Thermal correlation of the spin-½ XXZ model on the pyrochlore lattice at T = 25

The infinite pyrochlore lattice has sites A, B, C and D in each cell (x,y,z). The bonds are A–B, A–B(−1,0,0), A–C, A–C(0,−1,0), A–D, A–D(0,0,−1), B–C, B–C(1,−1,0), B–D, B–D(1,0,−1), C–D, C–D(0,1,−1) and their translates, where a bare letter means cell 0. Each site has Pauli matrices X, Y, Z, and H is the sum of −XᵢXⱼ − YᵢYⱼ − 3 ZᵢZⱼ over bonds. Bound ⟨Z₁Z₂⟩, where spin 1 is on A and spin 2 is on B, in any equilibrium state at temperature T = 25 that has all of H's symmetries.

Bounds are rounded outwards (lower ones down, upper ones up), unless marked "about". Gaps come from the printed numbers.

In equilibrium no local operator a can lower the free energy, which gives the energy–entropy balance ⟨a†[H,a]⟩/T ≥ ⟨a†a⟩ ln(⟨a†a⟩/⟨aa†⟩). The right side is convex, and so at least its tangent (1 + t)⟨a†a⟩ − c⟨aa†⟩ whenever c ≥ eᵗ.

Number the nearby sites 3 = B(−1,0,0), 4 = C, 5 = C(0,−1,0), 6 = D, 7 = D(0,0,−1), 8 = A(1,0,0), 9 = C(1,−1,0), 10 = D(1,0,−1). Then [H, X₁] = 2iZ₁Y₂ − 6iY₁Z₂ + 2iZ₁Y₃ − 6iY₁Z₃ + 2iZ₁Y₄ − 6iY₁Z₄ + 2iZ₁Y₅ − 6iY₁Z₅ + 2iZ₁Y₆ − 6iY₁Z₆ + 2iZ₁Y₇ − 6iY₁Z₇ and [H, Z₁] = 2iY₁X₂ − 2iX₁Y₂ + 2iY₁X₃ − 2iX₁Y₃ + 2iY₁X₄ − 2iX₁Y₄ + 2iY₁X₅ − 2iX₁Y₅ + 2iY₁X₆ − 2iX₁Y₆ + 2iY₁X₇ − 2iX₁Y₇, and so on. Symmetry, with complex conjugation, reduces the averages needed below to m₁ = ⟨Z₁Z₂⟩, m₂ = ⟨X₁X₂⟩, m₃ = ⟨Z₂Z₃⟩, m₄ = ⟨Z₂Z₅⟩, m₅ = ⟨X₂X₃⟩ and m₆ = ⟨X₂X₅⟩. Each inequality is scaled to whole numbers.

For a lower bound:
a = X₁X₂ − Y₁Y₂ has ⟨a†a⟩ = 2 + 2m₁, ⟨aa†⟩ = 2 + 2m₁ and ⟨a†[H,a]⟩ = 168m₁ + 40m₂ + 24m₃ + 48m₄, and with t = 0, c = 1 gives 21m₁ + 5m₂ + 3m₃ + 6m₄ ≥ 0.
a = X₂ + X₁ + iY₁Z₂ has ⟨a†a⟩ = 3 − 2m₁ + 4m₂, ⟨aa†⟩ = 3 + 2m₁ and ⟨a†[H,a]⟩ = −8 + 80m₁ + 44m₂ − 12m₃ − 24m₄ + 4m₅ + 8m₆, and with t = 1/8, c = 17/15 gives −177 + 4630m₁ − 1644m₂ − 288m₃ − 576m₄ + 96m₅ + 192m₆ ≥ 0.
a = X₂ − X₁ − iY₁Z₂ + iZ₁Y₂ has ⟨a†a⟩ = 4 − 4m₁ − 8m₂, ⟨aa†⟩ = 4 + 4m₁ and ⟨a†[H,a]⟩ = −32 + 104m₁ + 112m₂ − 24m₃ − 48m₄ − 16m₅ − 32m₆, and with t = −1/4, c = 11/14 gives −199 + 1803m₁ + 1834m₂ − 168m₃ − 336m₄ − 112m₅ − 224m₆ ≥ 0.
Added with weights 622, 5, 3, these make −1482 + 41621m₁ + 392m₂ − 78m₃ − 156m₄ + 144m₅ + 288m₆ ≥ 0. As no m exceeds 1 in size, m₁ ≥ 424/41621, about 0.010.

For an upper bound:
a = X₁X₂ + Y₁Y₂ has ⟨a†a⟩ = 2 − 2m₁, ⟨aa†⟩ = 2 − 2m₁ and ⟨a†[H,a]⟩ = 72m₁ + 40m₂ − 24m₃ − 48m₄, and with t = 0, c = 1 gives 9m₁ + 5m₂ − 3m₃ − 6m₄ ≥ 0.
a = X₂ + X₁ − iY₁Z₂ − iZ₁Y₂ has ⟨a†a⟩ = 4 + 4m₁, ⟨aa†⟩ = 4 − 4m₁ + 8m₂ and ⟨a†[H,a]⟩ = 16 + 184m₁ + 80m₂ + 24m₃ + 48m₄, and with t = 1, c = 11/4 gives 91 − 291m₁ + 630m₂ + 24m₃ + 48m₄ ≥ 0.
a = X₂ − X₁ + iY₁Z₂ − iZ₁Y₂ has ⟨a†a⟩ = 4 + 4m₁, ⟨aa†⟩ = 4 − 4m₁ − 8m₂ and ⟨a†[H,a]⟩ = 32 + 200m₁ + 80m₂ + 24m₃ + 48m₄, and with t = 1, c = 11/4 gives 107 − 275m₁ − 470m₂ + 24m₃ + 48m₄ ≥ 0.
Added with weights 144, 7, 11, these make 1814 − 3766m₁ − 40m₂ ≥ 0. As no m exceeds 1 in size, m₁ ≤ 927/1883, about 0.492.

Imposing this for every a on k connected sites, at 12 equally spaced t up to ±0.6875, with stationarity and positive density matrices on k + 1 sites, is a semidefinite program. Gaps are relative to a 14-site cluster's uncertified 0.15.
k | shapes of k sites | unknown averages | m₁ ≥ | m₁ ≤ | gap | time
1 | 1 | 2 | −0.202 | 1.000 | 801% | 0.1 s
2 | 1 | 6 | 0.033 | 0.543 | 340% | 0.2 s
3 | 3 | 75 | 0.073 | 0.412 | 226% | 3 s
The short upper bound above beats the row k = 2, whose grid lacks its t = 0 and 1.

At k = 3, the range is [−0.334, 1.000] without the balance inequalities, [0.071, 1.000] with only the negative t, [0.067, 0.412] with only the positive t, and [0.071, 0.470] with four t up to ±0.5625. Leaving out stationarity changes neither end by as much as 0.001. At other temperatures, with the t spaced to suit, it is [0.027, 0.039] at T = 100, [0.050, 0.106] at T = 50, [0.080, 1.000] at T = 25/2 and [0.065, 1.000] at T = 25/4.